Casimir bounds for Fe₁₄ as a polyhedron of 2 triangles, 3 quadrilaterals, 4 pentagons and 1 hexagon

Sites 1, 2, 3, 5, 6, 7, 8, 10…14 are Fe³⁺ (s = 5/2); sites 4, 9 are Fe²⁺ (s = 2). H = Σ J Sᵢ·Sⱼ over 22 bonds (model values, cm⁻¹):
J = 40 on 1–2, 1–3, 1–7, 2–3, 2–6, 5–6, 5–12, 6–7, 7–8, 8–13, 10–11, 10–14, 11–12, 11–14, 12–13, 13–14
J = 20 on 3–4, 3–9, 4–5, 4–10, 8–9, 9–10
Bound E₀, the lowest of its 5.4×10¹⁰ energies, by splitting H into solvable pieces.

Bounds, including those in the coupled state's steps, are rounded outwards (lower ones down, upper ones up). Gaps, the slack and its shares come from the printed numbers.

If H is a sum of pieces, E₀ is at least the sum of their lowest eigenvalues. S(A) sums the spins on the sites A, so S(A)² = Σ s(s+1) + 2Σ Sᵢ·Sⱼ. Two such spins of sizes a and b, coupled to c (written a ⊗ b → c), have S(A)·S(B) = [c(c+1) − a(a+1) − b(b+1)]/2. Images are under the 4 symmetries generated by (1 2)(4 9)(5 8)(6 7)(11 14)(12 13) and (1 14)(2 11)(3 10)(6 12)(7 13).

Minimizing each bond, E₀ ≥ −16×40×(5/2)×(5/2 + 1) − 6×20×2×(5/2 + 1) = −6440. That would need S₃·S(1,2,4,9) = −2×8.75 − 2×7 = −31.5, below its minimum −25.

A star is a site with some of its neighbours. A linear program shares the couplings among stars:
  20 S₃·S(1,2,4,9) ≥ −20×(5/2)×(9 + 1) = −500; likewise S₁₀·S(4,9,11,14)
  20 S₁·S(2,3,7) ≥ −20×(5/2)×(15/2 + 1) = −425; likewise S₂·S(1,3,6), S₁₁·S(10,12,14) and S₁₄·S(10,11,13)
  20 S₅·S(4,6,12) ≥ −20×(5/2)×(7 + 1) = −400; likewise S₈·S(7,9,13)
  20 S₆·S(2,5,7) ≥ −20×(5/2)×(15/2 + 1) = −425; likewise S₇·S(1,6,8), S₁₂·S(5,11,13) and S₁₃·S(8,12,14)
Pairs in several pieces get their full J: 2×20 = 40 on 1–2, 1–3, 1–7, 5–6, 6–7 (and pairs equivalent by symmetry). So E₀ ≥ −2×500 − 4×425 − 2×400 − 4×425 = −5200. No weights do better: ⟨Sᵢ·Sⱼ⟩ = −7.5 on 1–2, 1–3, 2–3, 10–11, 10–14, 11–14; −6.25 on 1–7, 2–6, 11–12, 13–14; −5 on 3–4, 3–9, 4–10, 9–10; −7 on 4–5, 8–9; −6.5 on 5–6, 5–12, 7–8, 8–13; −8.5 on 6–7, 12–13 obeys all such inequalities at this energy. But it makes S(1,2,3)² = 26.25 + 2×(−3×7.5) = −18.75, below its minimum 0.75.

Adding triangles:
  20 S₄·S(3,5,10) ≥ −20×2×(15/2 + 1) = −340; likewise S₉·S(3,8,10)
  20 S₆·S(2,5,7) ≥ −20×(5/2)×(15/2 + 1) = −425; likewise S₇·S(1,6,8), S₁₂·S(5,11,13) and S₁₃·S(8,12,14)
  20 S(1,2,3)² ≥ 20×(1/2)×(3/2) = 15; likewise S(10,11,14)²
  20 S₆·S(2,5) ≥ −20×(5/2)×(5 + 1) = −300; likewise S₇·S(1,8), S₁₂·S(5,11) and S₁₃·S(8,14)
Pairs in several pieces get their full J: 2×20 = 40 on 1–7, 5–6, 6–7 (and pairs equivalent by symmetry). Subtract the squares' s(s+1) terms, 120×8.75 = 1050. So E₀ ≥ −2×340 − 4×425 + 2×15 − 4×300 − 1050 = −4600. Bicliques such as S(1,6)·S(2,7) gain nothing.

Any state's mean energy bounds E₀ from above. A collinear state with 2, 4, 5, 7, 9, 11, 13 down frustrates 1–3, 4–5, 10–14 and gives −14×250 − 5×100 + 100 + 2×250 = −3400. In a coupled state Sᵢ acts as gᵢS(A) (projection theorem), with g = 1 at first. Joining A to B adds the energy K times the product S(A)·S(B), where K = Σ J gᵢgⱼ over the bonds between them:
  Align S(1,14) to 5: g = 1/2.
  Align S(2,7) to 5: g = 1/2.
  Align S(3,10) to 5: g = 1/2.
  Align S(4,9) to 4: g = 1/2.
  Align S(5,11,13) to 15/2: g = 1/3.
  Align S(6,8) to 5: g = 1/2.
  S(5,11,13) with S₁₂, 15/2 ⊗ 5/2 → 5: product (30 − 63.75 − 8.75)/2 = −21.25, K = 3×40×(1/3) = 40, energy −850; g scales by (63.75 − 21.25)/30 = 17/12 and −5/12.
  S(2,7) with S(5,11,12,13), 5 ⊗ 5 → 10: product (110 − 30 − 30)/2 = 25, K = 0, energy 0; g scales by 1/2 and 1/2.
  S(2,5,7,11,12,13) with S(6,8), 10 ⊗ 5 → 5: product (30 − 110 − 30)/2 = −55, K = 3×40×(1/4)×(1/2) + 2×40×(17/72)×(1/2) = 220/9, energy −12100/9; g scales by (110 − 55)/30 = 11/6 and −5/6.
  S(1,14) with S(2,5,6,7,8,11,12,13), 5 ⊗ 5 → 2: product (6 − 30 − 30)/2 = −27, K = 2×40×(11/24)×(1/2) + 2×40×(187/432)×(1/2) = 1925/54, energy −962.5; g scales by 1/2 and 1/2.
  S(1,2,5,6,7,8,11,12,13,14) with S(4,9), 2 ⊗ 4 → 6: product (42 − 6 − 20)/2 = 8, K = 20×(187/864)×(1/2) + 20×(−5/24)×(1/2) = 35/432, energy 35/54; g scales by (6 + 8)/42 = 1/3 and 2/3.
  S(1,2,4…9,11,12,13,14) with S(3,10), 6 ⊗ 5 → 1: product (2 − 42 − 30)/2 = −35, K = 2×40×(1/12)×(1/2) + 40×(11/144)×(1/2) + 4×20×(1/3)×(1/2) + 40×(187/2592)×(1/2) = 12725/648, energy < −687.307.
So E₀ ≤ −850 − 12100/9 − 962.5 + 35/54 − 687.307 < −3843.6, with S = 1.

method | certified E₀ | relative gap to −4108.3
22 bonds | ≥ −6440.0 | 57%
+ 70 stars | ≥ −5200.0 | 27%
+ 2 triangles | ≥ −4600.0 | 12%
+ 3 bicliques | ≥ −4600.0 | 12%
+ mixtures of S(A)², S(B)², S(A)·S(B) on pairs, ≤ 6 connected sites, stars or bicliques (0.7 s) | ≥ −4436.5 | 8.0%
SDP, ⟨O†O⟩ ≥ 0 for O linear in the spins (29 moments, <0.1 s) | ≥ −5107.8 | 24%
SDP, O quadratic (1137 moments, 2 s) | ≥ −4153.4 | 1.1%
collinear | ≤ −3400.0 | 17%
coupled | ≤ −3843.6 | 6.4%
matrix-product state (80 multiplets kept, S = 0, 6 s) | ≤ −4108.3 | 0

Uncertified ⟨Sᵢ·Sⱼ⟩, averaged over images, in the matrix-product state (coupled state in brackets): −5.96 (−6.02) on 1–2, −2.36 (−1.38) on 1–3, −6.87 (−6.50) on 1–7, −5.10 (−5.83) on 3–4, −3.31 (0.02) on 4–5, −6.73 (−6.74) on 5–6, −6.72 (−6.98) on 6–7. The last split's slack, −4108.3 + 4600 = 491.7, divides among its pieces by how far their means in that state (from unrounded correlations) exceed their minima:
piece | mean | minimum | share with images
20 S(1,2,3)² | 97 | 15 | 33%
20 S₄·S(3,5,10) | −270 | −340 | 28%
20 S₆·S(2,5) | −272 | −300 | 23%
20 S₆·S(2,5,7) | −406.3 | −425 | 15%
Rounding makes the shares total 99%.